Testing eleven moments of four fermion modes

The c are fermion operators, and n = c†c. Does any state have these means?
  (a) ⟨n₁⟩ = 0.45, ⟨n₃⟩ = 0.95, ⟨n₄⟩ = 0.1, ⟨n₁n₃⟩ = 0.25, ⟨n₁n₄⟩ = 0, ⟨n₂n₄⟩ = 0.05, ⟨c†₁c₃⟩ = 0, ⟨n₃c†₁c₄⟩ = 0.15, ⟨n₃c†₂c₄⟩ = 0.15, ⟨n₄c†₁c₂⟩ = 0, ⟨c†₁c†₂c₄c₃⟩ = −0.1
  (b) ⟨n₁⟩ = 0.3, ⟨n₃⟩ = 0.45, ⟨n₄⟩ = 0.8, ⟨n₁n₃⟩ = 0.05, ⟨n₁n₄⟩ = 0.05, ⟨n₂n₄⟩ = 0, ⟨c†₁c₃⟩ = −0.15, ⟨n₃c†₁c₄⟩ = 0.15, ⟨n₃c†₂c₄⟩ = −0.05, ⟨n₄c†₁c₂⟩ = 0, ⟨c†₁c†₂c₄c₃⟩ = −0.4
  (c) ⟨n₁⟩ = 0.4, ⟨n₃⟩ = 0.96, ⟨n₄⟩ = 0.48, ⟨n₁n₃⟩ = 0.26, ⟨n₁n₄⟩ = 0.24, ⟨n₂n₄⟩ = 0.1, ⟨c†₁c₃⟩ = −0.14, ⟨n₃c†₁c₄⟩ = −0.12, ⟨n₃c†₂c₄⟩ = 0.22, ⟨n₄c†₁c₂⟩ = 0.3, ⟨c†₁c†₂c₄c₃⟩ = 0.1
  (d) ⟨n₁⟩ = 0.58, ⟨n₃⟩ = 0.66, ⟨n₄⟩ = 0.38, ⟨n₁n₃⟩ = 0.02, ⟨n₁n₄⟩ = 0.18, ⟨n₂n₄⟩ = 0.08, ⟨c†₁c₃⟩ = 0.28, ⟨n₃c†₁c₄⟩ = −0.32, ⟨n₃c†₂c₄⟩ = 0.08, ⟨n₄c†₁c₂⟩ = −0.12, ⟨c†₁c†₂c₄c₃⟩ = 0.16

(a) For A = x₁·c†₁c₄ + x₂·c†₂c₄ + x₃·c†₃c₁ + x₄·n₃ with real x, every state has ⟨A†A⟩ = xᵀMx ≥ 0 (the G condition). Here Mᵢⱼ is the real part of ⟨Oᵢ†Oⱼ⟩, for the operators O in A. The given means are real, so the adjoint of each operator has the same mean:
  M₁₁ = ⟨n₄⟩ − ⟨n₁n₄⟩; M₁₂ = −⟨n₄c†₁c₂⟩; M₁₃ = 0; M₁₄ = ⟨n₃c†₁c₄⟩
  M₂₂ = ⟨n₄⟩ − ⟨n₂n₄⟩; M₂₃ = ⟨c†₁c†₂c₄c₃⟩; M₂₄ = ⟨n₃c†₂c₄⟩
  M₃₃ = ⟨n₁⟩ − ⟨n₁n₃⟩; M₃₄ = ⟨c†₁c₃⟩
  M₄₄ = ⟨n₃⟩
With the given numbers, M = [[0.1, 0, 0, 0.15], [0, 0.05, −0.1, 0.15], [0, −0.1, 0.2, 0], [0.15, 0.15, 0, 0.95]]. No principal 2 × 2 minor is negative. Completing squares,
  20xᵀMx = (1/2)(2x₁ + 3x₄)² + (−x₂ + 2x₃)² + (1/58)(6x₂ + 29x₄)² − (18/29)x₂².

The squared forms are independent, so a negative coefficient makes xᵀMx negative for some x, and no state has these means. For example, A = −n₃ + c†₁c₄ + 3c†₂c₄ + c†₃c₁ demands ⟨n₁⟩ + ⟨n₃⟩ + 10⟨n₄⟩ − 2⟨c†₁c₃⟩ − ⟨n₁n₃⟩ − ⟨n₁n₄⟩ − 9⟨n₂n₄⟩ − 2⟨n₃c†₁c₄⟩ − 6⟨n₃c†₂c₄⟩ − 6⟨n₄c†₁c₂⟩ + 6⟨c†₁c†₂c₄c₃⟩ ≥ 0, but 0.45 + 0.95 + 10·0.1 − 0.25 − 9·0.05 − 2·0.15 − 6·0.15 + 6·(−0.1) = −0.1.

(b) With the given numbers, M = [[0.75, 0, 0, 0.15], [0, 0.8, −0.4, −0.05], [0, −0.4, 0.25, −0.15], [0.15, −0.05, −0.15, 0.45]]. Completing squares,
  20xᵀMx = (3/5)(5x₁ + x₄)² + (1/5)(−8x₂ + 5x₃ − 3x₄)² + (1/80)(16x₂ − 29x₄)² − (313/80)x₄².

No state has these means: A = n₃ + c†₂c₄ + 2c†₃c₁ demands 4⟨n₁⟩ + ⟨n₃⟩ + ⟨n₄⟩ + 4⟨c†₁c₃⟩ − 4⟨n₁n₃⟩ − ⟨n₂n₄⟩ + 2⟨n₃c†₂c₄⟩ + 4⟨c†₁c†₂c₄c₃⟩ ≥ 0, but 4·0.3 + 0.45 + 0.8 + 4·(−0.15) − 4·0.05 + 2·(−0.05) + 4·(−0.4) = −0.05.

(c) With the given numbers, M = [[0.24, −0.3, 0, −0.12], [−0.3, 0.38, 0.1, 0.22], [0, 0.1, 0.14, −0.14], [−0.12, 0.22, −0.14, 0.96]]. Completing squares,
  50xᵀMx = (3/4)(4x₁ − 5x₂ − 2x₄)² + (1/4)(x₂ + 20x₃ + 14x₄)² − (1/4)(77x₃ + 4x₄)² + (5557/4)x₃².

No state has these means: A = c†₁c₄ + c†₂c₄ − c†₃c₁ demands ⟨n₁⟩ + 2⟨n₄⟩ − ⟨n₁n₃⟩ − ⟨n₁n₄⟩ − ⟨n₂n₄⟩ − 2⟨n₄c†₁c₂⟩ − 2⟨c†₁c†₂c₄c₃⟩ ≥ 0, but 0.4 + 2·0.48 − 0.26 − 0.24 − 0.1 − 2·0.3 − 2·0.1 = −0.04.

(d) With the given numbers, M = [[0.2, 0.12, 0, −0.32], [0.12, 0.3, 0.16, 0.08], [0, 0.16, 0.56, 0.28], [−0.32, 0.08, 0.28, 0.66]]. Completing squares,
  50xᵀMx = (2/5)(5x₁ + 3x₂ − 8x₄)² + (1/7)(4x₂ + 14x₃ + 7x₄)² + (2/5)(24x₂ + x₄)² − (1549/7)x₂².

No state has these means: A = n₃ + 2c†₁c₄ − c†₂c₄ demands ⟨n₃⟩ + 5⟨n₄⟩ − 4⟨n₁n₄⟩ − ⟨n₂n₄⟩ + 4⟨n₃c†₁c₄⟩ − 2⟨n₃c†₂c₄⟩ + 4⟨n₄c†₁c₂⟩ ≥ 0, but 0.66 + 5·0.38 − 4·0.18 − 0.08 + 4·(−0.32) − 2·0.08 + 4·(−0.12) = −0.16.